Free energy of the spin-½ Heisenberg antiferromagnet in a field on the NbO net at T = 5

The infinite NbO net has sites A, B and C in each cell (x,y,z). The bonds are A–B, A–B(−1,−1,0), A–C, A–C(−1,0,−1), B–C(0,1,0), B–C(0,0,−1) and their translates, where a bare letter means cell 0. Each site has Pauli matrices σ = (X, Y, Z), and H is the sum of σᵢ·σⱼ over bonds and −Zᵢ over sites. Bound f = −T ln tr e^(−H/T) per site.

Bounds are rounded outwards (lower ones down, upper ones up). Gaps and their scale Δ come from the printed numbers, and Δ is rounded up.

Cover the lattice with copies of a tile of N sites. The product of their Gibbs states gives Nf ≤ −T ln tr e^(−H_tile/T) + ⟨cut bonds⟩ (Gibbs–Bogoliubov). For a lower bound, put bonds related by H's symmetries in one class, and divide each coupling in the tile by the share of its class that the tiles keep. H is then the mean of that tiling's symmetric images, and as f is concave in H, Nf is at least the scaled tile's free energy.

The tile 1 = A, 2 = B, 3 = C has these levels, with Sᶻ = ΣZᵢ/2.
total spin 1/2: −4, 0
total spin 3/2: 2
These are without the field, which adds −2 Sᶻ.
The trace is e^(1) + e^(3/5) + 2e^(1/5) + 2e^(−1/5) + e^(−3/5) + e^(−1) ≈ 9.5374, and the cut bonds add 0.0877, so f ≤ −3.7294. Scaling 1–2, 1–3 by 3 makes the trace e^(13/5) + e^(11/5) + e^(1/5) + e^(−1/5) + e^(−3/5) + … ≈ 25.857, so f ≥ −5.4210.

The tile 1 = C(0,0,−1), 2 = B(0,−1,0), 3 = A, 4 = B, 5 = C, 6 = A(1,0,0), repeated by (2,0,0), (1,1,0) and (1,0,1), has these levels.
total spin 0: −4 − 2√13, −6, −2 (×2), −4 + 2√13
total spin 1: −4 − 2√5, −1 − √17 (×2), −4 (×2), −4 + 2√5, 2, −1 + √17 (×2)
total spin 2: −2, 0 (×2), 4 (×2)
total spin 3: 6
These are without the field, which adds −2 Sᶻ.
The trace is e^(2.24) + e^(2.09) + e^(1.69) + 2e^(1.42) + e^(1.29) + … ≈ 102.011, and the cut bonds add 0.09316, so f ≤ −3.8387. Scaling 1–4, 3–4, 2–5, 3–5, 1–6, 2–6 by 2 makes the trace e^(4.48) + e^(3.79) + e^(3.39) + e^(2.99) + 2e^(2.45) + … ≈ 312.22, so f ≥ −4.7865.

These are the bounds from the most compact tiles found, with times that leave out that search.
N | bonds kept | f ≥ | f ≤ | time
3 | 2 of 6 | −5.4210 | −3.7294 | 0.01 s
6 | 6 of 12 | −4.7865 | −3.8387 | 0.02 s
9 | 10 of 18 | −4.6459 | −3.8718 | 0.08 s
12 | 14 of 24 | −4.5880 | −3.8884 | 3 s

Now order the sites by z, then y, then x, then letter. Give each a shield, a few earlier sites, and let h be its bonds to earlier sites plus its field. By strong subadditivity, f is at least the mean over sites of ⟨h⟩ − T[S(site and shield) − S(shield)]. Each term alone is at least −T ln λmax(R), where R is e^(−h/T) traced over the site.
A has the earlier neighbours B(−1,−1,0), C(−1,0,−1), and R has eigenvalues 2.040, 2.241, 2.420, 2.604. Its shield then grows by B(0,−1,0), C(0,0,−1), C(0,1,−1).
B has the earlier neighbours A, C(0,0,−1), and R has eigenvalues 2.040, 2.241, 2.420, 2.604. Its shield then grows by C(0,1,−1), C(1,1,−1), B(−1,0,0).
C has the earlier neighbours A, B(0,−1,0), and R has eigenvalues 2.040, 2.241, 2.420, 2.604. Its shield then grows by C(−1,0,0), C(0,−1,0), C(−1,−1,0).
So −(5/3) ln(2.604 × 2.604 × 2.604) gives f ≥ −4.79. The Markov entropy decomposition instead minimizes that mean over density matrices that agree wherever their images under H's symmetries overlap, with shields grown to k sites. Its gap to the best tiling's f ≤ −3.8884 is given relative to Δ = 0.710, the most that the best lower bound lets f lie below −T ln 2.
k | unknown averages | f ≥ | gap/Δ | time
2 | 8 | −4.3722 | 68% | 0.1 s
3 | 55 | −4.2004 | 44% | 0.4 s
4 | 246 | −4.1784 | 41% | 1 s
5 | 1089 | −4.1756 | 40% | 11 s

These are some uncertified averages in the density matrices that attain those bounds, with a dash where none of them holds the sites.
average | k = 2 | k = 3 | k = 5
⟨XX⟩ on A, B | −0.289 | −0.242 | −0.227
⟨ZZ⟩ on A, B | −0.276 | −0.230 | −0.216
⟨Z⟩ on A | 0.084 | 0.089 | 0.090
⟨ZZ⟩ on A, B(0,−1,0) | 0.330 | 0.117 | 0.056
⟨ZZ⟩ on B(−1,−1,0), B(0,−1,0) | – | −0.061 | −0.022
⟨ZZ⟩ on C(−1,0,−1), B(0,−1,0) | – | −0.320 | −0.024
⟨ZZ⟩ on B(0,−1,0), C(−1,0,0) | – | 0.139 | 0.062

With translations as the only lattice symmetry, k = 4 gives −4.1896. For comparison, the high-temperature series −T ln 2 − (7/2)T⁻¹ + (31/12)T⁻³ is no bound. It is set beside the bounds on f here.
T | k = 4 ≥ | tiles ≤ | series
20 | −14.039 | −13.973 | −14.038
10 | −7.284 | −7.149 | −7.279
5 | −4.179 | −3.888 | −4.145
5/2 | −3.162 | −2.505 | −2.968
5/4 | −3.204 | −2.077 | −2.344